The quadrupole polarizability of a quartic sombrero well, in three dimensions

One particle moves in the 3D continuum with H = −½∇² + V and V = −3r + 9r⁴/8. The positive function ψ = exp(−r³/2) solves Hψ = Eψ with E = 0, and so is the ground state. For W = r² P₂(cos θ), bound α = 2⟨Wψ|(H − E)⁻¹|Wψ⟩/⟨ψ|ψ⟩ from both sides, using only averages in ψ. Bounds are rounded outwards. Widths are taken from the printed bounds; other table entries, intermediate steps and diagnostics use unrounded values.

As an exception, percentages come from the printed numbers.

The density ψ² has ⟨r²⟩ ≈ 0.902745, ⟨r³⟩ ≈ 1.00000, ⟨r⁴⟩ ≈ 1.19064, ⟨r⁵⟩ ≈ 1.50458 and ⟨r⁶⟩ ≈ 2.00000. With u = rψ′/ψ, ⟨u²r²⟩ ≈ 9.02745, ⟨u²r³⟩ ≈ 13.5000 and ⟨u²r⁴⟩ ≈ 20.8362, and by parts ⟨2urᵏ⟩ = −(k + 3)⟨rᵏ⟩. The angular factor Y = P₂(cos θ) has mean square 1/5, and −r²∇²Y = 6Y.

For a trial response Fψ, the energy above E is ½⟨|∇F|²⟩, so Hylleraas's principle reads α ≥ ⟨4FW − |∇F|²⟩. With F = f(r)Y this is (1/5)⟨4fr² − f′² − 6f²/r²⟩. The best multiple of r² gives Kirkwood's α ≥ (1/5)×2.3813²/9.0275 ≈ 0.1256. Adding r³ gives the matrix [9.02745, 12.0000; 12.0000, 17.8596] and source v = (2.38128, 3.00915), so f = 0.3726 r² − 0.08187 r³ and α ≥ (1/5)×0.640929 ≈ 0.12818.

From above, take any flow J that carries the induced charge, −∇·(ψ²J) = 2ψ²W. Then ⟨4FW − |∇F|²⟩ = ⟨|J|² − |J − ∇F|²⟩, so α ≤ ⟨|J|²⟩ (Thomson's principle), with no need for a gap. For J = aY r̂ + br∇Y, any a(r) fixes 6b = 2r³ + ra′ + (2 + 2u)a, and α ≤ (1/5)⟨a² + 6b²⟩. A purely angular flow gives α ≤ (2/15)⟨r⁶⟩ ≈ 0.2667. For a = cr, the bound is (1/30)[8.00000 − 2×9.52511c + Bc²], with B = 4×9.02745 − 15×0.902745 ≈ 22.5686. At c ≈ 0.4221 it is α ≤ 0.1327. Two terms have B = [22.5686, 30.0000; 30.0000, 42.8630] and the source 4v, so a = 0.7004 r − 0.2094 r² and α ≤ 0.12831.

With n terms on each side (powers 2, 3, 4, 5, … in f, and one lower in a):
n | ms | α ≥ | α ≤ | width/α
1 | 1 | 0.1256 | 0.1327 | 5.5%
2 | 2 | 0.12818 | 0.12831 | 0.10%
3 | 6 | 0.1282009 | 0.1282036 | 0.0021%
4 | 6 | 0.1282020 | 0.1282036 | 0.0012%
6 | 11 | 0.128202560 | 0.128202581 | 1.6×10⁻⁵%
8 | 20 | 0.1282025629 | 0.1282025630 | 7.8×10⁻⁸%

Before rounding, the width is exactly ⟨|J − ∇F|²⟩. The flow accounts for 63% of it at n = 1 and 83% at n = 2. Kirkwood's value, 0.125628, is 2.0% too low. Read backwards with the last row, Unsöld's α ≤ 2⟨W²⟩/Δ limits the gap Δ from E to this channel's spectrum to at most 3.715.